The spectral gap from a supersymmetric partner

(a) On the line let W = tanh³x + 3 tanh x + 1/4 and H₋ = −d²/dx² + W² − W′. Its gap Δ is the slowest relaxation rate of the diffusion dX = −2W(X)dt + √2·dB. Bound Δ.
(b) As in (a), with W = 2 tanh³x + 3 tanh x + 1/4.

Bounds are rounded outwards (lower ones down, upper ones up). Percentages come from the rounded numbers as printed.

(a) With Q = d/dx + W, H₋ = Q†Q annihilates the normalizable exp(−∫W). QQ† has the same spectrum without that zero, so Δ is the lowest level of H = QQ† = −d²/dx² + V, with V = W² + W′. Put t = tanh x ∈ (−1, 1), so that t′ = 1 − t² and V = t⁶ + 3t⁴ + t³/2 + 9t² + 3t/2 + 49/16, which tends to 225/16 on the left and 289/16 on the right.

The Bakry–Émery bound Δ ≥ inf 2W′ says nothing, as 2W′ = 6 − 6t⁴ gets down to 0.

For real w(x), integrating ‖ψ′ + wψ‖² by parts gives H = A†A + U, with A = d/dx + w and U = V + w′ − w². As A†A ≥ 0, Δ ≥ inf U, and a number lies under U if the difference can be written with no negative term.

With w = at, U = t⁶ + 3t⁴ + t³/2 + (−a² − a + 9)t² + 3t/2 + a + 49/16, and inf U is largest near a = 2.38. For w = 5t/2,
  w′ = 5/2 − 5t²/2 and w² = 25t²/4
  U = t⁶ + 3t⁴ + t³/2 + t²/4 + 3t/2 + 89/16
  U − 5 = t⁶ + 3t⁴ + t³/2 + t²/4 + 3t/2 + 9/16 = (t + 1/2)²[t²(t − 1/2)² + (t − 3/2)² + 5t²/2] + t²/16 ≥ 0
so Δ ≥ 5.

No orthogonality is needed for an upper bound on the partner. Take ψ = φ = e^(−x/4) sech³x, so that ψ′/φ = −3t − 1/4. Averaging over the normalized φ², (n + 6)⟨tⁿ⁺¹⟩ = n⟨tⁿ⁻¹⟩ − (1/2)⟨tⁿ⟩, so ⟨t⟩ = −1/12, ⟨t²⟩ = 25/168, ⟨t³⟩ = −27/896, ⟨t⁴⟩ = 827/16128 and ⟨t⁶⟩ = 1031/43008. Then
  kinetic = ⟨9t² + 3t/2 + 1/16⟩ = 75/56 − 1/8 + 1/16 = 143/112
  potential = ⟨t⁶ + 3t⁴ + t³/2 + 9t² + 3t/2 + 49/16⟩ = 1031/43008 + 827/5376 − 27/1792 + 75/56 − 1/8 + 49/16 = 63645/14336
and Δ ≤ 143/112 + 63645/14336 = 11707/2048 < 5.7164.

So 5.0000 ≤ Δ ≤ 5.7164, a gap of 13% of Δ itself. Numerically (uncertified) Δ ≈ 5.71034. On the same scale the lower bound misses it by 12%, and the upper by 0.11%.

(b) Put t = tanh x ∈ (−1, 1), so that t′ = 1 − t² and V = 4t⁶ + 6t⁴ + t³ + 12t² + 3t/2 + 49/16, which tends to 361/16 on the left and 441/16 on the right.

The Bakry–Émery bound Δ ≥ inf 2W′ says nothing, as 2W′ = −12t⁴ + 6t² + 6 gets down to 0.

With w = at, U = 4t⁶ + 6t⁴ + t³ + (−a² − a + 12)t² + 3t/2 + a + 49/16, and inf U is largest near a = 2.92. For w = 8t/3,
  w′ = 8/3 − 8t²/3 and w² = 64t²/9
  U = 4t⁶ + 6t⁴ + t³ + 20t²/9 + 3t/2 + 275/48
  U − 82/15 = 4t⁶ + 6t⁴ + t³ + 20t²/9 + 3t/2 + 21/80 = (15/7)(t + 7/20)² + (63/20)t²(t + 10/63)² + 4t⁶ + 57t⁴/20 ≥ 0
so Δ ≥ 82/15 > 5.466.

With w = bt + a, U = 4t⁶ + 6t⁴ + t³ + (−b² − b + 12)t² + (3/2 − 2ab)t − a² + b + 49/16, and inf U is largest near a = 0.252 and b = 3.25. For w = 16t/5 + 1/4,
  w′ = 16/5 − 16t²/5 and w² = 256t²/25 + 8t/5 + 1/16
  U = 4t⁶ + 6t⁴ + t³ − 36t²/25 − t/10 + 31/5
  U − 61/10 = 4t⁶ + 6t⁴ + t³ − 36t²/25 − t/10 + 1/10 = (t − 3/10)²[(t + 2/5)²[4(t − 1/10)² + 29/25] + (147/25)(t + 5/14)²] + (77t/6250 + 761/50000) ≥ 0
so Δ ≥ 61/10 = 6.1.

Take ψ = φ = e^(−x/4) (sech x)^(7/2), so that ψ′/φ = −7t/2 − 1/4. Averaging over the normalized φ², (n + 7)⟨tⁿ⁺¹⟩ = n⟨tⁿ⁻¹⟩ − (1/2)⟨tⁿ⟩, so ⟨t⟩ = −1/14, ⟨t²⟩ = 29/224, ⟨t³⟩ = −31/1344, ⟨t⁴⟩ = 215/5376 and ⟨t⁶⟩ = 16169/946176. Then
  kinetic = ⟨49t²/4 + 7t/4 + 1/16⟩ = 203/128 − 1/8 + 1/16 = 195/128
  potential = ⟨4t⁶ + 6t⁴ + t³ + 12t² + 3t/2 + 49/16⟩ = 16169/236544 + 215/896 − 31/1344 + 87/56 − 3/28 + 49/16 = 378011/78848
and Δ ≤ 195/128 + 378011/78848 < 6.318.

So 6.100 ≤ Δ ≤ 6.318, a gap of 3.5% of Δ itself. Numerically (uncertified) Δ ≈ 6.3128. On the same scale the lower bounds 5.466 and 6.100 miss it by 13% and 3.4%, and the upper by 0.082%.